Casimir inequalities for a spin-(½, 1, ½) Heisenberg strip with three sites, one triangle and one hexagon per cell

Each cell n ∈ ℤ has spins aₙ, bₙ and cₙ of lengths ½, 1 and ½ (ħ = 1), and

H = Σₙ [2 (aₙ·bₙ + cₙ·aₙ₊₂) + aₙ·cₙ + aₙ·bₙ₊₁ + bₙ·cₙ].

Bound the ground-state energy per cell, e, in exact rationals by adding angular momenta.

Bounds and percentage ranges are rounded outwards (lower ends down, upper ends up), but a fraction's decimal after ≈ is rounded to the nearest. The gap and percentages come from the printed bounds.

Averaged over n, let x = ⟨aₙ·bₙ⟩, y = ⟨aₙ·cₙ⟩, z = ⟨aₙ·bₙ₊₁⟩, u = ⟨bₙ·cₙ⟩ and v = ⟨cₙ·aₙ₊₂⟩, so that e = 2x + y + z + u + 2v. A block here is two groups of spins, with one coupling inside each and one between them. The pairs in a group of total length A add up to [A(A + 1) − Σs(s + 1)]/2, and groups of lengths A ≥ B have a scalar product in [−B(A + 1), AB]. A block's lowest level is a linear inequality on the means, and a linear program combines these.

Single bonds give x ≥ −1, y ≥ −3/4, z ≥ −1, u ≥ −1 and v ≥ −3/4, so e ≥ −2 − 3/4 − 1 − 1 − 3/2 = −25/4 = −6.25.

Blocks of three spins:
- With a₁ + c₁ of length 0 or 1, b₁·(a₁ + c₁) + 2 a₁·c₁ is at least 0 − 3/2 = −3/2 or −2 + 1/2 = −3/2, so x + 2y + u ≥ −3/2 (the last optimum had −7/2).
- a₁·(b₁ + b₂) ≥ −½×(2 + 1), so x + z ≥ −3/2 (was −2).
- a₃·(c₁ + b₃) ≥ −½×(3/2 + 1), so x + v ≥ −5/4 (was −7/4).
- a₃·(c₁ + b₄) ≥ −½×(3/2 + 1), so z + v ≥ −5/4 (was −7/4).
- c₁·(b₁ + a₃) ≥ −½×(3/2 + 1), so u + v ≥ −5/4 (was −7/4).
Then e = (1/2)(x + 2y + u) + (1/2)(x + z) + (x + v) + (1/2)(z + v) + (1/2)(u + v) ≥ −3/4 − 3/4 − 5/4 − 5/8 − 5/8 = −4. An optimal point is x = −3/4, y = 0, z = −3/4, u = −3/4, v = −1/2.

Blocks of four spins:
- a₃·(c₁ + b₃ + b₄) ≥ −½×(5/2 + 1), so x + z + v ≥ −7/4 (was −2).
Then e = (1/2)(x + 2y + u) + (x + z + v) + (1/2)(x + v) + (1/2)(u + v) ≥ −3/4 − 7/4 − 5/8 − 5/8 = −15/4 = −3.75. An optimal point is x = −1, y = 1/4, z = −1/2, u = −1, v = −1/4. Such blocks of five or six gain nothing in x, y, z, u and v alone.

Bring in the uncoupled p = ⟨aₙ·aₙ₊₁⟩, q = ⟨bₙ·aₙ₊₂⟩ and r = ⟨aₙ·aₙ₊₂⟩, which must cancel in the end:
- With a₂ + b₂ of length ½ or 3/2, (a₁ + c₂)·(a₂ + b₂) + a₂·b₂ is at least −1 − 1 = −2 or −5/2 + 1/2 = −2, so x + y + z + u + p ≥ −2.
- With a₁ + b₁ + a₃ of length 0, 1 or 2, 4 c₁·(a₁ + b₁ + a₃) + a₁·b₁ + a₁·a₃ + b₁·a₃ is at least 0 − 7/4 = −7/4, −4 − 3/4 = −19/4 or −6 + 5/4 = −19/4, so x + 4y + 4u + 4v + q + r ≥ −19/4.
- With a₁ + b₁ of length ½ or 3/2, −3 a₃·(a₁ + b₁) + a₁·b₁ is at least −3/4 − 1 = −7/4 or −9/4 + 1/2 = −7/4, so x − 3q − 3r ≥ −7/4.
- With b₁ + a₃ of length ½ or 3/2, 3 c₁·(b₁ + a₃) + b₁·a₃ is at least −9/4 − 1 = −13/4 or −15/4 + 1/2 = −13/4, so 3u + 3v + q ≥ −13/4.
- With a₁ + a₃ of length 0 or 1, −2 a₂·(a₁ + a₃) + a₁·a₃ is at least 0 − 3/4 = −3/4 or −1 + 1/4 = −3/4, so −4p + r ≥ −3/4.
Then e = (8/33)(x + y + z + u + p) + (2/11)(x + 2y + u) + (13/132)(x + 4y + 4u + 4v + q + r) + (25/33)(x + z + v) + (2/3)(x + v) + (7/132)(x − 3q − 3r) + (2/33)(3u + 3v + q) + (2/33)(−4p + r) ≥ −16/33 − 3/11 − 247/528 − 175/132 − 5/6 − 49/528 − 13/66 − 1/22 = −491/132 ≈ −3.7197. An optimal point is x = −21/22, y = 23/132, z = −1/2, u = −59/66, v = −13/44, p = 23/132, q = 7/22, r = −7/132.

All two-group blocks of up to six among nine consecutive spins (ordered a₁, b₁, c₁, a₂, …), with 24 unknowns, give e ≥ −3.6006 from 24 inequalities, a separate certificate that is not printed. The uncoupled p, q and r were picked with hindsight, by trying subsets of the means in this program's certificate.

From above, take products of blocks in which two groups at full length are coupled to their least total spin. The projection theorem gives the moments, and a bond between blocks has their product. Periods of 1, 2 and 3 cells were searched.
- Single spins, repeated every cell: point a₁ up and b₁, c₁ down. Then x = −1/2, y = −1/4, z = −1/2, u = 1/2 and v = −1/4, so e ≤ −7/4 = −1.75.
- Pairs, repeated every three cells: couple b₁ with a₁ to total spin ½, pointing up, so that ⟨a₁·b₁⟩ = −1, ⟨bᶻ₁⟩ = 2/3 and ⟨aᶻ₁⟩ = −1/6; likewise b₂ with a₂, pointing down; likewise b₃ with c₃, pointing down; couple c₁ with a₃ to a singlet, so that ⟨c₁·a₃⟩ = −3/4; point c₂ up. Then x = (−2×1 + 0)/3 = −2/3, y = (2×0 + 1/12)/3 = 1/36, z = (1/9 − 1/9 + 0)/3 = 0, u = (0 − 1/3 − 1)/3 = −4/9 and v = (−3/4 − 1/12 + 1/36)/3 = −29/108, so e ≤ −247/108 ≈ −2.2870.
- Up to five spins, repeated every cell: couple a₁ + c₁ (spin 1) with b₁ to a singlet, so that, for example, ⟨a₁·b₁⟩ = −1. Then x = −1, y = 1/4, z = 0, u = −1 and v = 0, so e ≤ −11/4 = −2.75.

Numerically, locally translation-invariant density matrices on 9 spins certify e ≥ −3.285 (0.7 s for the best cluster tried), and a matrix-product state of bond dimension 32 certifies e ≤ −3.178 (2 s). The gap between the rational bounds −3.6006 (from all two-group blocks) and −11/4 is 0.851, about 27% of |e| ≈ 3.178. By the numerical bounds, the rational lower bound's own error is 37 to 50% of that gap.

The matrix-product state has x = −0.8210, y = 0.1755, z = −0.2857, u = −0.8116, v = −0.3073, p = 0.0757, q = 0.2680 and r = −0.0542 (uncertified). Its excess over −491/132 is the sum of each inequality's slack times its multiplier:

inequality | slack | multiplier | product
x + y + z + u + p ≥ −2 | 0.3329 | 8/33 | 0.0807
x + 2y + u ≥ −3/2 | 0.2184 | 2/11 | 0.0397
x + 4y + 4u + 4v + q + r ≥ −19/4 | 0.3692 | 13/132 | 0.0364
x + z + v ≥ −7/4 | 0.3360 | 25/33 | 0.2545
x + v ≥ −5/4 | 0.1217 | 2/3 | 0.0811
x − 3q − 3r ≥ −7/4 | 0.2876 | 7/132 | 0.0153
3u + 3v + q ≥ −13/4 | 0.1613 | 2/33 | 0.0098
−4p + r ≥ −3/4 | 0.3930 | 2/33 | 0.0238

These products, from the rounded means, add up to 0.5413.

With coupling J on the x and v bonds, e = Jx + y + z + u + Jv. Keep to coupled pairs. Other blocks then matter too:
- With a₁ + b₁ of length ½ or 3/2, 3 c₁·(a₁ + b₁) + a₁·b₁ is at least −9/4 − 1 = −13/4 or −15/4 + 1/2 = −13/4, so x + 3y + 3u ≥ −13/4.
- a₁·(c₁ + b₂) ≥ −½×(3/2 + 1), so y + z ≥ −5/4.

J | optimal x, y, z, u, v | e ≥
0 to 1/3 | 1/2, −1/4, −1, −1, −1/4 | −9/4 + (1/4)J
1/3 to 1 | −1/2, 1/12, −1, −1, −1/4 | −23/12 − (3/4)J
1 to 3/2 | −1/2, −1/12, −5/6, −5/6, −5/12 | −7/4 − (11/12)J
3/2 to 4 | −1/2, −1/4, −1/2, −1/2, −3/4 | −5/4 − (5/4)J